Building the Kantorovich potential of three electrons on 10 sites of a face-centred cubic lattice

A finite lattice model has three electrons, at most two per site. With coordinates in units of 1/√2, the sites are A (1,0,0), B (1,2,0), C (0,0,1), D (1,1,1), E (0,2,1), F (2,2,1), G (1,3,1), H (0,1,2), J (1,2,2), K (3,2,2). The Coulomb pair energy 60/r is rounded to w = 60, 42, 35, 30, 27, 24, 23 at squared distances r² = 1, 2, 3, 4, 5, 6, 7. A pair on one site has w = 90. The mean occupations are ρ = A 0.15, B 0.35, C 0.15, D 0.6, E 0.4, F 0.4, G 0.25, H 0.25, J 0.4, K 0.05. A plan is a mixture of configurations (lists of occupied sites) with these means, and V is the least mean repulsion of any plan. No quantum state with these occupations has less.

The pair energies are
   A  B  C  D  E  F  G  H  J  K
A 90 42 60 60 35 35 27 35 30 24
B    90 35 60 60 60 60 35 42 30
C       90 60 42 30 27 60 35 23
D          90 60 60 42 60 60 35
E             90 42 60 60 60 27
F                90 60 35 60 60
G                   90 35 60 35
H                      90 60 27
J                         90 42
K                            90

Given any potential u on the sites, call a configuration's repulsion minus its sum of u its net energy. If c is the lowest of the 210 net energies, averaging gives V ≥ c + Σ u_i ρ_i. Start from u = 0. The lowest configuration is CGK, so V ≥ c = 27 + 23 + 35 = 85.

If every lowest configuration has at most k electrons in a set S, but ρ(S) > k, raising u on S by δ gains δ(ρ(S) − k), until a fuller configuration ties. Each step scans many sets for an S with a large gain. It lists the configurations that are lowest, then one that ties with them soonest and its present net energy.
1. S = BDEFGJ has ρ = 2.4 but gets 1 from CGK. AEF has 2 there, at 112, so δ = 27. Now u = (0, 27, 0, 27, 27, 27, 27, 0, 27, 0), c = 58, V ≥ 122.8.
2. S = BDEFGHJ has ρ = 2.65 but gets at most 2 from AEF, BCJ, CGK, DGK. BFH has 3 there, at 130 − 27 − 27 = 76, so δ = 18. Now u = (0, 45, 0, 45, 45, 45, 45, 18, 45, 0), c = 22, V ≥ 134.5.
3. S = DEHJ has ρ = 1.65 but gets 1 from AEF, BCJ, BFH, BGH, DGK, FGH. BDJ has 2 there, at 162 − 45 − 45 − 45 = 27, so δ = 5. Now u = (0, 45, 0, 50, 50, 45, 45, 23, 50, 0), c = 17, V ≥ 137.75.
4. S = ACDH has ρ = 1.15 but gets at most 1 from AEF, BCJ, BDJ, BEJ, BFH, BGH, DEF, DEG, DGJ, DGK, EFJ, FGH. DGH has 2 there, at 137 − 50 − 45 − 23 = 19, so δ = 2. Now u = (2, 45, 2, 52, 50, 45, 45, 25, 50, 0), c = 15, V ≥ 138.05.
5. S = EHJK has ρ = 1.1 but gets 1 from AEF, BCJ, BDJ, BFH, BGH, DEF, DEG, DGH, DGJ, DGK, FGH. BEJ has 2 there, at 162 − 45 − 50 − 50 = 17, so δ = 2. Now u = (2, 45, 2, 52, 52, 45, 45, 27, 52, 2), c = 13, V ≥ 138.25.

The lowest configurations can now be mixed into ρ, and such a plan attains the bound:
probability | configuration | repulsion | sum of u
0.2 | BDJ | 60 + 42 + 60 = 162 | 149
0.15 | AEF | 35 + 35 + 42 = 112 | 99
0.15 | BCJ | 35 + 42 + 35 = 112 | 99
0.15 | DEF | 60 + 60 + 42 = 162 | 149
0.15 | DGH | 42 + 60 + 35 = 137 | 124
0.1 | EFH | 42 + 60 + 35 = 137 | 124
0.05 | DGJ | 42 + 60 + 60 = 162 | 149
0.05 | DGK | 42 + 35 + 35 = 112 | 99
Hence V = 0.2·162 + 0.15·112 + 0.15·112 + 0.15·162 + 0.15·137 + 0.1·137 + 0.05·162 + 0.05·112 = 138.25, which is 116.01 below the mean field, ½Σ_ij w_ij ρ_i ρ_j ≈ 254.26. Relative to that 116.01, the gap was 46% initially, 13% after step 1, 0.43% after step 3 and 0.17% after step 4.